Certified bond orders and charges of a 10-site piece of the triangular lattice in the attractive Hubbard model

The sites, with one orbital each, lie on a triangular grid:

   1   2   3   4
 5   6   7       8
   9  10

The 16 nearest-neighbour bonds are 1–2–3–4, 5–6–7, 9–10, 1–5, 1–6, 2–6, 2–7, 3–7, 4–8, 5–9, 6–9, 6–10 and 7–10. The Hamiltonian is H = −Σ tᵢⱼhᵢⱼ + U Σ nᵢ↑nᵢ↓, where hᵢⱼ = Σσ (c†ᵢσ cⱼσ + h.c.) hops along a bond. The hopping tᵢⱼ is 0.5 on 4–8, and 1 on the other bonds, with U = −4.

Consider the lowest state of this finite lattice model with 10 electrons and total spin S = Sᶻ = 0, or the equal mixture if there are several. We bound its expectation values of 12 local operators X, such as h₃₄, n₈, n₆↑n₆↓ and S₃·S₄. A bond's order is ⟨hᵢⱼ⟩/2.

Bounds are rounded outwards (lower ones down, upper ones up, after a tiny safety margin that can shift even round values). Ratios and percentages come from the printed numbers.

The one-electron levels are −3.796, −1.794, −1, −0.663, 0.102, 0.800, 1, 1.389, 1.963 and 2, so 10 free electrons close a shell below a gap of 0.698. Site by site, the frontier orbitals are (0.14, 0.10, −0.38, −0.16, −0.25, 0.13, 0.10, 0.79, −0.25, 0.14) at 0.102 and (0.40, −0.16, −0.25, 0.52, −0.30, 0.13, −0.16, −0.32, −0.30, 0.40) at 0.800. A Lanczos vector of spin 0 over 63,504 determinants shows that the lowest singlet has ⟨H⟩ ≤ −27.5157, against −26.2147 for the best determinant found, a correlation energy of 1.3010. So that singlet's ⟨X⟩ lies between the least and greatest values over all moments that obey its ceiling on ⟨H⟩, make ⟨A†B⟩ a positive semidefinite matrix, and have ⟨A†Z⟩ = 0 for Z = Σnᵢ − 10 and the total Sᶻ and S⁺. They are also invariant under spin rotations and the symmetry (1↔10, 2↔7, 5↔9). A and B run over 1, cᵢσ, nᵢ, nᵢ↑nᵢ↓, cᵢ↑cᵢ↓ and the spins Sᵢ and the families below, together with adjoints, spin-rotated images and i ↔ j.

level | added | moments | ⟨H⟩ ≥ | room under the ceiling | room/correlation energy | seconds for all X
1 | nᵢ↓cᵢ↑ on the 10 sites | 278 | −28.3978 | 0.8821 | 68% | 1.5
2 | c†ⱼ↓cᵢ↑cᵢ↓ on the 16 bonds | 750 | −28.2972 | 0.7815 | 60% | 9.5
3 | nᵢcⱼ↑ on the 16 bonds; c†ᵢσ cⱼσ′ and cᵢσ cⱼσ′ on the 16 bonds | 1930 | −27.8110 | 0.2953 | 23% | 86
4 | stationarity conditions, ⟨[H, A†B]⟩ = 0, true of any eigenstate, for A and B of the form cᵢ↑ or nᵢ↓cᵢ↑ | 1986 | −27.8048 | 0.2891 | 22% | 120

Each end of each interval on ⟨X⟩ has its own verified certificate.

X | free electrons | level 1 | level 2 | level 3 | level 4 | symmetry-averaged trial state
h₁₂ | 1.090 | [−0.03, 1.57] | [0.07, 1.54] | [0.381, 1.358] | [0.475, 1.239] | 0.886
h₁₅ | 1.044 | [−0.05, 1.63] | [0.05, 1.59] | [0.377, 1.411] | [0.466, 1.282] | 0.977
h₁₆ | 0.838 | [−0.10, 1.26] | [0.02, 1.21] | [0.343, 1.028] | [0.437, 0.932] | 0.690
h₃₄ | 1.536 | [−0.26, 1.92] | [−0.16, 1.90] | [0.367, 1.735] | [0.514, 1.429] | 1.195
h₄₈ | 0.879 | [−0.85, 1.82] | [−0.75, 1.73] | [−0.296, 1.157] | [−0.088, 0.804] | 0.192
h₃₄ − h₄₈ | 0.657 | [−1.56, 2.23] | [−1.35, 2.15] | [−0.377, 1.735] | [−0.033, 1.334] | 1.003
n₆ | 0.658 | [0.08, 1.54] | [0.10, 1.46] | [0.227, 1.057] | [0.379, 0.923] | 0.546
n₈ | 1.758 | [−0.01, 2.01] | [−0.01, 2.01] | [0.772, 2.001] | [0.813, 1.998] | 1.978
n₆↑n₆↓ | 0.108 | [−0.01, 0.72] | [−0.01, 0.66] | [0.011, 0.391] | [0.047, 0.332] | 0.123
n₈↑n₈↓ | 0.772 | [−0.01, 1.01] | [−0.01, 1.01] | [0.364, 1.001] | [0.387, 0.999] | 0.983
S₃·S₄ | −0.221 | [−0.39, 0.39] | [−0.37, 0.37] | [−0.221, 0.023] | [−0.145, −0.005] | −0.084
S₄·S₈ | −0.072 | [−0.31, 0.31] | [−0.28, 0.28] | [−0.109, 0.048] | [−0.072, 0.042] | −0.006

Level 4 proves that the interaction raises ⟨S₃·S₄⟩. No level proves that ⟨h₃₄⟩ > ⟨h₄₈⟩ or that the interaction raises ⟨n₆↑n₆↓⟩, as in the trial state. Subtracting level 4's intervals of h₃₄ and h₄₈ would give [−0.290, 1.517], 1.32 times as wide as bounding the difference itself. Stationarity narrows the intervals by 4% for n₈ up to 43% for S₃·S₄.

A worse trial state raises the ceiling. At level 3 the interval for h₄₈ then grows like this:

ceiling raised by | room | interval | width/√room
0 | 0.2953 | [−0.296, 1.157] | 2.7
0.3 | 0.5953 | [−0.561, 1.520] | 2.7
0.9 | 1.1953 | [−0.995, 1.882] | 2.6
4 | 4.2953 | [−2.001, 2.001] | 1.9

From the first row to the third, the width goes as the room to the power 0.49, near the ½ expected if the least energy at fixed ⟨X⟩ is quadratic in ⟨X⟩.